Four particles on a line with contact forces, of masses 1, 4, 1 and 4

In the 1D continuum (ħ = 1), four particles with masses 1, 4, 1 and 4 have
H = p₁²/2 + p₂²/8 + p₃²/2 + p₄²/8 − 4δ(x₁₂) − 2δ(x₁₃) − 3δ(x₁₄) − δ(x₂₃) − 6δ(x₂₄) − δ(x₃₄).
E is the bottom of the spectrum at zero total momentum, with no exchange symmetry imposed. Here xᵢⱼ = xᵢ − xⱼ.

Final and intermediate bounds are rounded outwards (lower ones down, upper ones up). Percentage gaps come from the printed bounds.

1. Pairs. If the momentum k is conjugate to a separation x, the lowest level of ak² − gδ(x) is −g²/(4a). A sum of such terms is at least the sum of their minima, and repulsions can be dropped. If each particle splits its kinetic energy equally among its pairs, they get a = 5/24, 1/3, 5/24, 5/24, 1/12, 5/24, and E ≥ −(16/(5/24) + 4/(1/3) + 9/(5/24) + 2/(5/24) + 36/(1/12))/4 = −143.4.

2. Local energy. The kinks of ψ = exp(−0.2(16|x₁₂| + 5|x₁₃| + 12|x₁₄| + 4|x₂₃| + 60|x₂₄| + 4|x₃₄|)) cancel every δ. With the particles in a given order, ψ decays along each gap at a rate that sums the coefficients across it. Let Q = Σ (change of rate at a particle)²/(its mass). With rates in units of 0.2, Hψ/ψ = −0.02Q. Up to symmetry the orders are
1234: rates 33, 81, 76; Q = 33² + 48²/4 + 5² + 76²/4 = 3134
1243: rates 33, 81, 13; Q = 33² + 48²/4 + 68²/4 + 13² = 2990
1324: rates 33, 36, 76; Q = 33² + 3² + 40²/4 + 76²/4 = 2942
1342: rates 33, 36, 80; Q = 33² + 3² + 44²/4 + 80²/4 = 3182
1423: rates 33, 85, 13; Q = 33² + 52²/4 + 72²/4 + 13² = 3230
1432: rates 33, 85, 80; Q = 33² + 52²/4 + 5² + 80²/4 = 3390
2134: rates 80, 81, 76; Q = 80²/4 + 1² + 5² + 76²/4 = 3070
2143: rates 80, 81, 13; Q = 80²/4 + 1² + 68²/4 + 13² = 2926
2314: rates 80, 85, 76; Q = 80²/4 + 5² + 9² + 76²/4 = 3150
2413: rates 80, 36, 13; Q = 80²/4 + 44²/4 + 23² + 13² = 2782
3124: rates 13, 36, 76; Q = 13² + 23² + 40²/4 + 76²/4 = 2542
3214: rates 13, 85, 76; Q = 13² + 72²/4 + 9² + 76²/4 = 2990
By Barta's inequality the worst order, 1432, gives E ≥ −0.02·3390 = −67.8.

3. The same ψ as a trial state. An order's weight is its relative multiplicity (1 unless marked) over the product of its rates:
Σ weights = 1/203148 + 1/34749 + 1/90288 + 1/95040 + 1/36465 + 1/224400 + 1/492480 + 1/84240 + 1/516800 + 1/37440 + 1/35568 + 1/83980 ≤ 0.00016975,
Σ weights·Q = 3134/203148 + 2990/34749 + 2942/90288 + 3182/95040 + 3230/36465 + 3390/224400 + 3070/492480 + 2926/84240 + 3150/516800 + 2782/37440 + 2542/35568 + 2990/83980 ≥ 0.49966,
so E ≤ −0.02·0.49966/0.00016975 = −28552/485 ≤ −58.87.

Result: −67.8 ≤ E ≤ −58.87. Relative to the trial state's total binding, 58.87, the gaps are 144% (equal shares) and 15.2% (local energy). Orders equivalent to 1432 hold 2.6% of ψ², and those equivalent to 1243, with the largest weight, hold 17.0%.

The same argument bounds each pair of fragments. Their largest Q add up to one of these values, each shown for one split:
234 and 1: 64²/4 + 64²/4 = 2048
134 and 2: 17² + 8²/4 + 9² = 386
124 and 3: 28² + 48²/4 + 76²/4 = 2804
123 and 4: 21² + 12²/4 + 9² = 558
34 and 12: 4² + 4²/4 + 16² + 16²/4 = 340
24 and 13: 60²/4 + 60²/4 + 5² + 5² = 1850
23 and 14: 4²/4 + 4² + 12² + 12²/4 = 200
So the break-up threshold is at least −0.02·2804 = −56.08, and the cluster is bound by at least 2.79.

Second case. Four particles with masses 1, 1, 4 and 4 have
H = p₁²/2 + p₂²/2 + p₃²/8 + p₄²/8 − 3δ(x₁₂) − 4δ(x₁₃) − 6δ(x₁₄) − 2δ(x₂₃) − δ(x₂₄) − 2δ(x₃₄).

1. Pairs. If each particle splits its kinetic energy equally among its pairs, they get a = 1/3, 5/24, 5/24, 5/24, 5/24, 1/12, and E ≥ −(9/(1/3) + 16/(5/24) + 36/(5/24) + 4/(5/24) + 1/(5/24) + 4/(1/12))/4 = −87.15.

2. Local energy. The kinks of ψ = exp(−0.1(15|x₁₂| + 32|x₁₃| + 48|x₁₄| + 16|x₂₃| + 8|x₂₄| + 40|x₃₄|)) cancel every δ. With rates in units of 0.1, Hψ/ψ = −0.005Q. Up to symmetry the orders are
1234: rates 95, 104, 96; Q = 95² + 9² + 8²/4 + 96²/4 = 11426
1243: rates 95, 104, 88; Q = 95² + 9² + 16²/4 + 88²/4 = 11106
1324: rates 95, 119, 96; Q = 95² + 24²/4 + 23² + 96²/4 = 12002
1342: rates 95, 119, 39; Q = 95² + 24²/4 + 80²/4 + 39² = 12290
1423: rates 95, 95, 88; Q = 95² + 7² + 88²/4 = 11010
1432: rates 95, 95, 39; Q = 95² + 56²/4 + 39² = 11330
2134: rates 39, 104, 96; Q = 39² + 65² + 8²/4 + 96²/4 = 8066
2143: rates 39, 104, 88; Q = 39² + 65² + 16²/4 + 88²/4 = 7746
2314: rates 39, 95, 96; Q = 39² + 56²/4 + 1² + 96²/4 = 4610
2413: rates 39, 119, 88; Q = 39² + 80²/4 + 31² + 88²/4 = 6018
3124: rates 88, 119, 96; Q = 88²/4 + 31² + 23² + 96²/4 = 5730
3214: rates 88, 95, 96; Q = 88²/4 + 7² + 1² + 96²/4 = 4290
By Barta's inequality the worst order, 1342, gives E ≥ −0.005·12290 = −61.45.

3. The same ψ as a trial state.
Σ weights = 1/948480 + 1/869440 + 1/1085280 + 1/440895 + 1/794200 + 1/351975 + 1/389376 + 1/356928 + 1/355680 + 1/408408 + 1/1005312 + 1/802560 ≤ 0.000022365,
Σ weights·Q = 11426/948480 + 11106/869440 + 12002/1085280 + 12290/440895 + 11010/794200 + 11330/351975 + 8066/389376 + 7746/356928 + 4610/355680 + 6018/408408 + 5730/1005312 + 4290/802560 ≥ 0.19096,
so E ≤ −0.005·0.19096/0.000022365 = −27280/639 ≤ −42.69.

Result: −61.45 ≤ E ≤ −42.69. Relative to the trial state's total binding, 42.69, the gaps are 104% (equal shares) and 43.9% (local energy). Orders equivalent to 1342 hold 10.1% of ψ², and those equivalent to 1432, with the largest weight, hold 12.7%.

The same argument bounds each pair of fragments. Their largest Q add up to one of these values, each shown for one split:
234 and 1: 24² + 32²/4 + 56²/4 = 1616
134 and 2: 80² + 8²/4 + 88²/4 = 8352
124 and 3: 63² + 40²/4 + 23² = 4898
123 and 4: 47² + 16²/4 + 31² = 3234
34 and 12: 40²/4 + 40²/4 + 15² + 15² = 1250
24 and 13: 8² + 8²/4 + 32² + 32²/4 = 1360
23 and 14: 16² + 16²/4 + 48² + 48²/4 = 3200
So the break-up threshold is at least −0.005·8352 = −41.76, and the cluster is bound by at least 0.93.

Third case. Four particles with masses 1, 4, 4 and 1 have
H = p₁²/2 + p₂²/8 + p₃²/8 + p₄²/2 − 4δ(x₁₂) − 2δ(x₁₃) − 6δ(x₁₄) + δ(x₂₃) − 4δ(x₂₄) − 2δ(x₃₄).

1. Pairs. If each particle splits its kinetic energy equally among its attractive pairs, they get a = 11/48, 11/48, 1/3, 11/48, 11/48, and E ≥ −(2·16/(11/48) + 2·4/(11/48) + 36/(1/3))/4 = −777/11 ≥ −70.64.

2. Local energy. The kinks of ψ = exp(−0.2(16|x₁₂| + 8|x₁₃| + 15|x₁₄| − 10|x₂₃| + 16|x₂₄| + 8|x₃₄|)) cancel every δ. With rates in units of 0.2, Hψ/ψ = −0.02Q. Up to symmetry the orders are
1234: rates 39, 29, 39; Q = 39² + 10²/4 + 10²/4 + 39² = 3092
1243: rates 39, 29, 6; Q = 39² + 10²/4 + 23² + 6²/4 = 2084
1342: rates 39, 29, 22; Q = 39² + 10²/4 + 7² + 22²/4 = 1716
1423: rates 39, 48, 6; Q = 39² + 9² + 42²/4 + 6²/4 = 2052
1432: rates 39, 48, 22; Q = 39² + 9² + 26²/4 + 22²/4 = 1892
2143: rates 22, 29, 6; Q = 22²/4 + 7² + 23² + 6²/4 = 708
By Barta's inequality the worst order, 1234, gives E ≥ −0.02·3092 = −61.84.

3. The same ψ as a trial state.
Σ weights = 1/44109 + 1/6786 + 1/24882 + 1/11232 + 1/41184 + 1/3828 ≤ 0.00058477,
Σ weights·Q = 3092/44109 + 2084/6786 + 1716/24882 + 2052/11232 + 1892/41184 + 708/3828 ≥ 0.85975,
so E ≤ −0.02·0.85975/0.00058477 ≤ −29.40.

Result: −61.84 ≤ E ≤ −29.40. Relative to the trial state's total binding, 29.40, the gaps are 140% (equal shares) and 110% (local energy). Orders equivalent to 1234 hold 3.9% of ψ², and those equivalent to 2143, with the largest weight, hold 44.7%.

The same argument bounds each pair of fragments. Their largest Q (0 for one without attraction) add up to one of these values, each shown for one split:
234 and 1: 2²/4 + 26²/4 + 24² = 746
134 and 2: 23² + 23² = 1058
124 and 3: 31² + 31² = 1922
34 and 12: 8²/4 + 8² + 16² + 16²/4 = 400
23 and 14: 15² + 15² = 450
So the break-up threshold is at least −0.02·1922 = −38.44, which is too low for −29.40 to prove binding.